The best order of 5 unequal ions in a linear harmonic trap

5 classical particles move on the x axis: 3 of kind A (charge q = 1, trap energy 2x²) and 2 of kind B (charge q = 2, trap energy 1.5x²). A pair at distance r adds qq′/r. Find the order in the ground state, and enclose its energy E₀.

Bounds, including the cost of other orders, are rounded outwards (lower ones down, upper ones up) after allowing for numerical error, which can move even a round value, and the closest rival's energy is rounded down and its slack up. Percentages come from the printed bounds.

Clusters first. Write each trap energy as kx²/2. The k total 18, so Lagrange's identity bounds the trap energy below by Σ_pairs kk′r²/36, and each pair can be minimized alone.
pair | number | energy | best r | minimum
AA | 3 | (4/9)r² + 1/r | 1.04 | 1.4422
AB | 6 | (1/3)r² + 2/r | 1.442 | 2.0801
BB | 1 | (1/4)r² + 4/r | 2 | 3.0000
So E₀ ≥ 19.80. The sum of a triple's three such pair energies has the minimum (certified as below) AAA 4.827 (×1), AAB 6.007 (×6), BAB 7.399 (×3). Each pair lies in 3 triples, and dividing the total by 3 gives E₀ ≥ 21.02. The 5 clusters of 4, divided by 3, give 21.92.

In a fixed order each pair energy is convex in x′ − x, so it lies above its tangent at trial positions, a constant force qq′/r². The particles then decouple. With G the net force on one from the others, minimizing kx²/2 − Gx gives E ≥ E_trial − Σ (kx − G)²/(2k) for that whole order. Take BAAAB at −1.45, −0.55, 0, 0.55, 1.45. For each later particle, a row gives the distance, the pair energy and the force on that particle.
B₁ | 0.9, 2.2222, 2.469 | 1.45, 1.3793, 0.951 | 2, 1, 0.5 | 2.9, 1.3793, 0.476
A₂ | 0.55, 1.8182, 3.306 | 1.1, 0.9091, 0.826 | 2, 1, 0.5
A₃ | 0.55, 1.8182, 3.306 | 1.45, 1.3793, 0.951
A₄ | 0.9, 2.2222, 2.469
particle | G | kx | slack
B₁ | −4.396 | −4.35 | 0.00035
A₂ | −2.163 | −2.2 | 0.00017
A₃ | 0 | 0 | 0
A₄ | 2.163 | 2.2 | 0.00017
B₅ | 4.396 | 4.35 | 0.00035
The rows' pair energies sum to 5.9808 + 3.7273 + 3.1975 + 2.2222, and the trap adds 7.5175. The minimum for BAAAB is therefore in [22.6442, 22.6454].

trial for BAAAB | lower | upper | gap/E₀
equal spacing 0.7 from −1.4, matched to the equilibrium | 18.3 | 23.4 | 23%
equilibrium rounded to 0.1 | 22.03 | 22.76 | 3.2%
equilibrium rounded to 0.01 | 22.6442 | 22.6454 | 0.0053%
equilibrium rounded to 0.001 | 22.645109 | 22.645128 | 8.4×10⁻⁵%
Measured from the final upper bound, the cluster bounds leave 13%, 7.2% and 3.2%.

The closest rival, ABAAB, taken at −1.3, −0.6, 0.1, 0.6, 1.5, has the unbalanced forces 0.076, −0.496, −0.829, 0.797, 0.152, so it can't go below its energy less its slack, 24.926 − 0.211 = 24.715. Certifying all 6 orders (up to reflection) at their equilibria, in interval arithmetic, took under 0.01 s.
rank | order | spacings | E, at least
1 | BAAAB | 0.90, 0.55, 0.55, 0.90 | 22.645124
2 | ABAAB | 0.68, 0.70, 0.55, 0.90 | 24.89
3 | AAABB | 0.58, 0.53, 0.72, 1.03 | 24.96
4 | AABAB | 0.57, 0.65, 0.68, 0.90 | 25.54
5 | ABABA | 0.67, 0.70, 0.70, 0.67 | 27.27
6 | AABBA | 0.57, 0.64, 0.85, 0.66 | 28.09
The first equilibrium's energy is at most 22.645125. So 22.645124 ≤ E₀ ≤ 22.645125, and the ground state is BAAAB. Any inequivalent order costs at least 2.2 more, about 9.7% of E₀.